The order of the levels of a potential that changes its power

In the continuum in three dimensions, H = −∇² + V(r) (ħ = 1, mass ½), with V(r) = 4r√(1 + r²). A level's label starts with its number of radial nodes plus one. In what order do the lowest levels come, and how short a proof does each step have?

Bounds are rounded outwards (lower ones down, upper ones up), and each staircase's heights away from the curve that it bounds, sometimes with an extra margin. Gaps between levels come from the printed numbers.

At a fixed energy ε, the reduced radial function obeys w″ = Qw, with Q = ℓ(ℓ + 1)/r² + (V − ε). By Sturm's theorem its zeros count the sector's levels below ε, and raising Q can only remove zeros. So a staircase above Q can prove that one level is below ε, and a staircase below Q that the next is above. The table lists consecutive levels from a validated integration, with the running number of states, not counting spin. It then gives the uncertified kinetic energy, the gap to the next level, between the middles of their intervals and relative to the lower one's kinetic energy, a separating ε, and the fewest steps found for the two staircases, with at most 60 each and round radii.

level | E between | states | ⟨T⟩ | gap | ε | steps
1s | 7.443 and 7.444 | 1 | 3.14 | 133% | 9 | 6 + 2
1p | 11.632 and 11.633 | 4 | 5.12 | 77% | 14 | 7 + 7
2s | 15.591 and 15.592 | 5 | 7.10 | 1.9% | – | none found
1d | 15.727 and 15.728 | 10 | 7.10 | 56% | 18 | 7 + 10
2p | 19.6902 and 19.6903 | 13 | 9.10 | 1.0% | – | none found
1f | 19.7844 and 19.7845 | 20 | 9.08 | 43% | 22 | 8 + 9
3s | 23.6625 and 23.6626 | 21 | 11.1 | 0.84% | – | none found
2d | 23.7553 and 23.7554 | 26 | 11.1 | 0.60% | – | none found
1g | 23.8219 and 23.8220 | 35 | 11.1 | – | – | –

Three of these pairs of staircases are written out below. On a step of height ±k², let a be k times its length. Then y = w′/w becomes k(y + k tanh a)/(k + y tanh a) for +k², and k(y − k tan a)/(k + y tan a) for −k². w starts at zero, and the last step adds a zero if it's entered with y < −k. A wall is an infinitely high step, which starts w at zero or ends the count. Each row gives the radius where a step ends, its height (proved in interval arithmetic), a, the new y and the zeros so far. The proof itself uses unrounded a and y.

For 1p < 14, Q = 2/r² − 14 + 4r√(1 + r²), and a staircase above Q must give at least one zero:
r | height | a | y | zeros
0.31 | wall | – | ∞ | 0
0.59 | 8.12 | 0.7979 | 4.299 | 0
1.15 | −5.47 | 1.310 | −0.5654 | 0
1.4 | −3.34 | 0.4569 | −1.726 | 0
1.7 | 0.11 | 0.09950 | −3.500 | 0
2.35 | 10.37 | 2.093 | 6.921 | 1
∞ | wall | – | – | 1

For 2s > 14, Q = 4r√(1 + r²) − 14, and a staircase below Q must give at most one zero:
r | height | a | y | zeros
0.36 | −14.1 | 1.352 | 0.8357 | 0
1.05 | −12.5 | 2.440 | 4.782 | 1
1.3 | −8 | 0.7071 | 0.9676 | 1
1.5 | −5.5 | 0.4690 | −0.1827 | 1
1.75 | −3.2 | 0.4472 | −1.094 | 1
2.05 | 0.1 | 0.09487 | −1.582 | 1
∞ | 4.7 | – | k ≈ 2.168 | 1

For 1d < 18, Q = 6/r² − 18 + 4r√(1 + r²), and a staircase above Q must give at least one zero:
r | height | a | y | zeros
0.4 | wall | – | ∞ | 0
0.63 | 21.23 | 1.060 | 5.865 | 0
0.83 | 0.1 | 0.06325 | 2.710 | 0
1.45 | −4.92 | 1.375 | −1.184 | 0
1.75 | −1.93 | 0.4168 | −2.889 | 0
2.3 | 6.21 | 1.371 | 37.10 | 1
∞ | wall | – | – | 1

For 2p > 18, Q = 2/r² − 18 + 4r√(1 + r²), and a staircase below Q must give at most one zero:
r | height | a | y | zeros
0.225 | 22.4 | 1.065 | 6.010 | 0
0.35 | −0.2 | 0.05590 | 3.416 | 0
0.49 | −7.5 | 0.3834 | 1.538 | 0
1.35 | −10.8 | 2.826 | 3.080 | 1
1.55 | −7.9 | 0.5621 | 0.7746 | 1
1.75 | −5.8 | 0.4817 | −0.4146 | 1
1.95 | −3.3 | 0.3633 | −1.210 | 1
2.25 | −0.4 | 0.1897 | −2.105 | 1
3.6 | 4.5 | 2.864 | 0.1516 | 1
∞ | 35.9 | – | k ≈ 5.992 | 1

For 1f < 22, Q = 12/r² − 22 + 4r√(1 + r²), and a staircase above Q must give at least one zero:
r | height | a | y | zeros
0.59 | wall | – | ∞ | 0
0.87 | 15.22 | 1.092 | 4.890 | 0
1.1 | −1.53 | 0.2845 | 2.100 | 0
1.55 | −5.54 | 1.059 | −0.8078 | 0
1.8 | −3.47 | 0.4657 | −2.230 | 0
2.05 | −0.44 | 0.1658 | −5.353 | 0
2.7 | 10.75 | 2.131 | 3.687 | 1
∞ | wall | – | – | 1

For 3s > 22, Q = 4r√(1 + r²) − 22, and a staircase below Q must give at most two zeros:
r | height | a | y | zeros
0.79 | −22.1 | 3.714 | 7.298 | 1
1 | −18 | 0.8910 | 0.6554 | 1
1.55 | −16.4 | 2.227 | 7.482 | 2
1.75 | −10.6 | 0.6512 | 1.818 | 2
1.9 | −7.9 | 0.4216 | 0.4319 | 2
2.05 | −5.7 | 0.3581 | −0.4323 | 2
2.25 | −3.3 | 0.3633 | −1.235 | 2
2.5 | 0.1 | 0.07906 | −1.748 | 2
∞ | 4.9 | – | k ≈ 2.214 | 2